The saturation field of the extended Hubbard model on the diamond-decorated square lattice

Spin-½ electrons move on an infinite two-dimensional lattice with sites A, B, C, D and E in each cell. Each cell's bonds, with the far end's cell offset in brackets, are A–B, A–C, A–D, A–E, B–A(1,0), C–A(1,0), D–A(0,1), E–A(0,1). Coordination numbers are 8 for A, and 2 for B, C, D and E.

  H = Σ_bonds [−t T_ij + V n_i n_j] + Σ_sites U d_i,

with T_ij = Σ_σ (c†_iσ c_jσ + h.c.), n_i = n_i↑ + n_i↓ and d_i = n_i↑ n_i↓. Here t = 1, V = 1 and U = 2. There is n = 1 electron per site. A field adds −ω times the total Sᶻ. What is the least ω = ω_c at which the state with all spins up is a ground state?

Bounds are rounded outwards (lower ones down, upper ones up), and Lanczos's values of Δ up. Percentages come from the printed bounds.

A lower bound on ω_c. The polarized state cannot hop, and is an eigenstate of H with energy 1.6 per site. If one flipped spin changes H by Δ, a dilute gas of them wins for ω < −Δ. Apply 4 S⁻_A − S⁻_B − S⁻_C − S⁻_D − S⁻_E, summed over the cells R with phase exp(ik·R) at k = (0, 0). Lanczos's recursion from this state has the diagonal elements 0, 1, 19/14, 10649/3346, ≈0.88926 and squared couplings 20, 56, 717/196, ≈64.084. Numbers marked ≈ are rounded from exact fractions, which the later steps use. Two vectors give Δ = 0.5 − √(0.25 + 20) ≤ −4.0000, and further ones −7.7398, −7.8535 and −8.0572.
A larger basis has every configuration, up to translation, that H reaches in a few steps from a flip within one site. With 125 of them, the lowest Δ is about −7.954 at k = (0, 0), −7.827 at (0, π/2), −7.679 at (0, π), −7.494 at (π, π/2) and −7.214 at (π, π). At k = (0, 0) the proved bounds are:
steps | configurations | ω_c is at least
1 | 21 | 6.6807
2 | 77 | 7.7481
3 | 125 | 7.9539
4 | 261 | 8.0900
6 | 545 | 8.1673
7 | 657 | 8.1809
The flip can also fall apart. A hole at k = (0, 0) changes H by at most −10.0000, and a distant down electron at k = (0, 0) by at most 2.0000, so ω_c ≥ 8, which is no better.

An upper bound. Spread the terms of one cell of H − ωSᶻ − μ Σ n_i over equivalent places in a cluster operator h. The whole is then a positive sum of symmetric copies of h, so if all spins up is lowest in each, it is an exact ground state. The table has the least ω for which this was proved, with each type of term's total shared equally and with the shares optimized. The equivalent sites are B ~ C ~ D ~ E. Sites are named by position, so B10 is site B of cell (1,0).
row | sites | bonds | equal weights | optimized | excess over 8.1809 | seconds
(a) | A00 B00 | 1 | 10.085 | 10.085 | 23% | <0.1
(b) | A00 B00 C00 | 2 | 9.973 | 9.973 | 22% | <0.1
(c) | A00 B00 A10 | 2 | 9.440 | 9.440 | 15% | <0.1
(d) | A00 B00 C00 A10 | 4 | 9.184 | 9.184 | 12% | <0.1
(e) | A00 B00 C00 D00 A10 | 5 | 10.259 | 9.079 | 11% | 0.3
(f) | A00 B00 C00 D00 E00 A01 | 6 | 11.434 | 9.037 | 10% | 0.8
(g) | A00 B00 C00 D00 A01 A10 | 6 | 12.162 | 9.025 | 10% | 0.9
(h) | A00 B00 C00 D00 E00 A01 A10 | 8 | 12.113 | 8.913 | 8.9% | 2

Row (a), with sites numbered from 1 as listed, has bonds 12. At ω = 10.09 and μ = 4.958, take
  h = −8 T_12 + 2 d_1 + 8 d_2 + 8 n_1 n_2 − 4.958 n_1 − 19.832 n_2 − 10.09 Sᶻ_1 − 40.36 Sᶻ_2.
All spins up has −42.015. With Sᶻ lower by ½, 1, 3/2, … the lowest levels exceed that by about 0.004, 0.009, 24.02, 50.45. So ω_c ≤ 10.09. The table's 10.085 has a separate certificate, not shown, with less rounded coefficients.

Row (b) has bonds 12 13. At ω = 9.98 and μ = 5.014, take
  h = −8(T_12 + T_13)/2 + 2 d_1 + 8(d_2 + d_3)/2 + 8(n_1 n_2 + n_1 n_3)/2 − 5.014 n_1 − 20.056(n_2 + n_3)/2 − 9.98 Sᶻ_1 − 39.92(Sᶻ_2 + Sᶻ_3)/2.
All spins up has −42.02. The levels exceed that by about 0.004, 0.01, 5.28, 20.30, 35.65, 49.90. So ω_c ≤ 9.98. The table's 9.973 has a separate certificate.

Row (e) has bonds 12 13 14 25 35. At ω = 9.08 and μ = 5.485, take
  h = −3.813(T_12 + T_13)/2 − 0.39 T_14 − 3.797(T_25 + T_35)/2 + 1.316 d_1 + 0.684 d_5 + 7.764(d_2 + d_3)/2 + 0.236 d_4 + 3.812(n_1 n_2 + n_1 n_3)/2 + 0.908 n_1 n_4 + 3.28(n_2 n_5 + n_3 n_5)/2 − 3.49 n_1 − 1.995 n_5 − 20.541(n_2 + n_3)/2 − 1.399 n_4 − 4.828 Sᶻ_1 − 4.252 Sᶻ_5 − 34.241(Sᶻ_2 + Sᶻ_3)/2 − 2.079 Sᶻ_4.
All spins up has −42.125. The levels exceed that by about 0.0006, 0.001, 0.001, 0.09, 2.17, 4.98, 11.33, 21.57, 32.84, 45.40. So ω_c ≤ 9.08. The table's 9.079 has a separate certificate.

Row (f) has bonds 12 13 14 15 46 56. At ω = 9.04 and μ = 5.514, take
  h = −0.703(T_12 + T_13)/2 − 3.687(T_14 + T_15)/2 − 3.61(T_46 + T_56)/2 + 1.395 d_1 + 0.605 d_6 + 0.081(d_2 + d_3)/2 + 7.919(d_4 + d_5)/2 + 1.126(n_1 n_2 + n_1 n_3)/2 + 3.757(n_1 n_4 + n_1 n_5)/2 + 3.117(n_4 n_6 + n_5 n_6)/2 − 3.647 n_1 − 1.867 n_6 − 1.745(n_2 + n_3)/2 − 20.311(n_4 + n_5)/2 − 4.983 Sᶻ_1 − 4.057 Sᶻ_6 − 3.381(Sᶻ_2 + Sᶻ_3)/2 − 32.779(Sᶻ_4 + Sᶻ_5)/2.
All spins up has −42.17. The levels exceed that by about 0.0009, 0.003, 0.003, 0.17, 0.31, 1.86, 3.55, 6.14, 12.37, 22.32, 33.14, 45.20. So ω_c ≤ 9.04. The table's 9.037 has a separate certificate.

Row (h) is best, and equal weights reach only 9.184. Result: 8.1809 ≤ ω_c ≤ 8.913. So no larger complex can lie more than 0.7321 per flip below the best of the trial states. The upper bound comes from row (h), by a separate certificate that is not shown.